Heat-bath dynamics of an Ising chain with second-neighbour coupling

Each site of an infinite chain has a spin + or −. A configuration's weight has a factor 1/2 for each pair of equal neighbours and 3/2 for each equal pair at distance 2. At rate 1 each site is redrawn given all the others. Bound the generator's gap Δ in equilibrium.

All bounds are rounded outwards (lower ones down, upper ones up). The percentage width comes from the printed bounds, as does the percentage after “at least”, which is rounded down.

Minus the generator is H = Σhᵢ, with projectors hᵢ = 1 − (conditional average over site i). In each context, with a dot for that site, the odds of +:− are
9:16 in ++·++
1:4 in ++·+− −+·++
9:4 in ++·−+ +−·++
1:1 in ++·−− +−·+− −+·−+ −−·++
9:1 in +−·−+
4:1 in +−·−− −−·−+
1:9 in −+·+−
4:9 in −+·−− −−·+−
16:9 in −−·−−

Path coupling gives Δ ≥ κ if a one-site difference between two copies always heals faster, by κ, than it spreads. It spreads to a neighbour at the difference of that neighbour's two flip rates. The worst contexts, one for each net rate:
context | healing rate | spreading rates at offsets −2,−1,1,2 | net
+−−−·−−−+ | 1 | 1/10, 108/325, 108/325, 1/10 | 44/325
++++·−+−− | 1 | 4/25, 3/10, 3/10, 4/25 | 2/25
++++·+++− | 1 | 4/25, 108/325, 108/325, 1/10 | 49/650
++++·++++ | 1 | 4/25, 108/325, 108/325, 4/25 | 1/65
+++−·+−−+ | 1 | 5/26, 108/325, 108/325, 5/26 | −16/325
So it fails.

H² is H plus anticommutators, and only nearby ones can be negative. They obey {hᵢ,hⱼ} ≥ −c(hᵢ + hⱼ), with c the largest canonical correlation below 1 between the two sites, given the rest. The leading cases at each distance, one for each nonzero value:
context | joint weights | c²
++··++ | [[81,144], [144,64]] | 15552²/(225·208·225·208) = 11664/105625
++··+− | [[9,36], [16,16]] | 432²/(45·32·25·52) = 162/1625
++··−+ | [[9,4], [36,4]] | 108²/(13·40·45·8) = 81/1300
++··−− | [[1,1], [4,1]] | 3²/(2·5·5·2) = 9/100
+−··+− | [[9,81], [4,9]] | 243²/(90·13·13·90) = 729/16900
++·+·++ | [[9,16], [16,64]] | 320²/(25·80·25·80) = 16/625
++·+·+− | [[9,36], [16,144]] | 720²/(45·160·25·180) = 2/125
++·+·−+ | [[9,4], [16,16]] | 80²/(13·32·25·20) = 2/65
++·−·++ | [[9,4], [4,4]] | 20²/(13·8·13·8) = 25/676
++·−·−+ | [[9,1], [4,1]] | 5²/(10·5·13·2) = 1/52
+−·−·−+ | [[36,4], [4,1]] | 20²/(40·5·40·5) = 1/100
So c ≤ 108/325 and 5/26 at distances 1 and 2: H² ≥ (1 − 2Σc)H has coefficient −0.0492 and fails.

The transfer matrix on ++, +−, −+, −− is [[3,4,0,0], [0,0,6,2], [2,6,0,0], [0,0,4,3]]/4. From (4x + 5)(2x − 1)(8x² − 18x + 5) = 0 its top eigenvalue is (9 + √41)/8, with left vector (1, 2.351, 2.351, 1) and right (1, 1.175, 1.175, 1). Unrounded, these give P(+++) = 0.0518, P(++−) = 0.0811, P(+−+) = 0.286, P(+−−) = 0.0811, P(−++) = 0.0811, P(−+−) = 0.286, P(−−+) = 0.0811, P(−−−) = 0.0518.

Upper bounds. A test function Σₓe^(ikx)uₓ gives Δ ≤ f/S, its Dirichlet form over its variance, per site. Below, [w] is 1 where the string w occurs and 0 elsewhere. For u = spin at k = π, f sums probability × rate × |change|² over one direction of each move that contributes: ++(−→+)++ 0.0140 × 9/25 × 4; ++(−→+)+− 0.0492 × 1/5 × 4; ++(−→+)−+ 0.0109 × 9/13 × 4; ++(−→+)−− 0.00698 × 1/2 × 4; −+(−→+)++ 0.0492 × 1/5 × 4; −+(−→+)+− 0.174 × 1/10 × 4; −+(−→+)−+ 0.0386 × 1/2 × 4; −+(−→+)−− 0.0246 × 4/13 × 4; +−(−→+)++ 0.0109 × 9/13 × 4; +−(−→+)+− 0.0386 × 1/2 × 4; +−(−→+)−+ 0.0193 × 9/10 × 4; +−(−→+)−− 0.0123 × 4/5 × 4; −−(−→+)++ 0.00698 × 1/2 × 4; −−(−→+)+− 0.0246 × 4/13 × 4; −−(−→+)−+ 0.0123 × 4/5 × 4; −−(−→+)−− 0.00785 × 16/25 × 4. S is the Fourier sum of the covariances at all distances, and both come from unrounded values. The best few distinct bounds from each length of string, with k the best multiple of π/2 or π/3 for each u:
u | mean | covariance at distance 0, 1, … | k | S | f | Δ ≤
spin | 0 | 1.00, −0.469, 0.351 | π | 3.88 | 0.640 | 0.165
[++] | 0.133 | 0.115, 0.0341, 0.00251 | 0 | 0.196 | 0.244 | 1.25
[+−] | 0.367 | 0.232, −0.135, 0.0880 | π | 1.006 | 0.2359 | 0.235
[++−] | 0.0811 | 0.0745, −0.00658, −0.00658 | 2π/3 | 0.0911 | 0.139 | 1.53
[+−+] | 0.286 | 0.204, −0.0818, 0.0918 | π | 0.854 | 0.185 | 0.217
[+−+−] | 0.223 | 0.173, −0.0497, 0.0856, −0.0497 | π | 0.729 | 0.216 | 0.297
Optimizing u on 3, 4, 5, 7, 9 sites (4, 8, 16, 64, 256 parameters, 0.7 s) gives Δ ≤ 0.1647, 0.1643, 0.1641, 0.1641, 0.1641 at k = π.

Lower bounds. Let εₘ be the least nonzero level of m consecutive terms with the worst fixed boundary. Terms more than 2 apart commute, so their products are ≥ 0, and ‖h‖ ≤ 1. Squaring the block and adding its translates, as Knabe did, then gives Δ ≥ (mεₘ − 2²)/(m − 2), which no length below makes positive. A semidefinite program also finds a γ for which H² − γH splits into positive m-term pieces and positive distant products, so Δ ≥ γ.
m | largest matrix | εₘ ≥ | that boundary | unknowns in the program | γ | seconds
3 | 8 | 0.4668 | ++…−− | 96 | 0.139 | 0.09
4 | 16 | 0.3755 | ++…++ | 448 | 0.153 | 0.2
5 | 32 | 0.3184 | ++…−− | 1920 | 0.1599 | 3
6 | 64 | 0.2827 | ++…++ | – | not run | 0.06
7 | 128 | 0.2581 | ++…−− | – | not run | 0.2
8 | 256 | 0.2406 | ++…++ | – | not run | 0.8

So 0.1599 ≤ Δ ≤ 0.1641, a width of 2.6% of the upper bound. The level ε₈ exceeds Δ by at least 46%.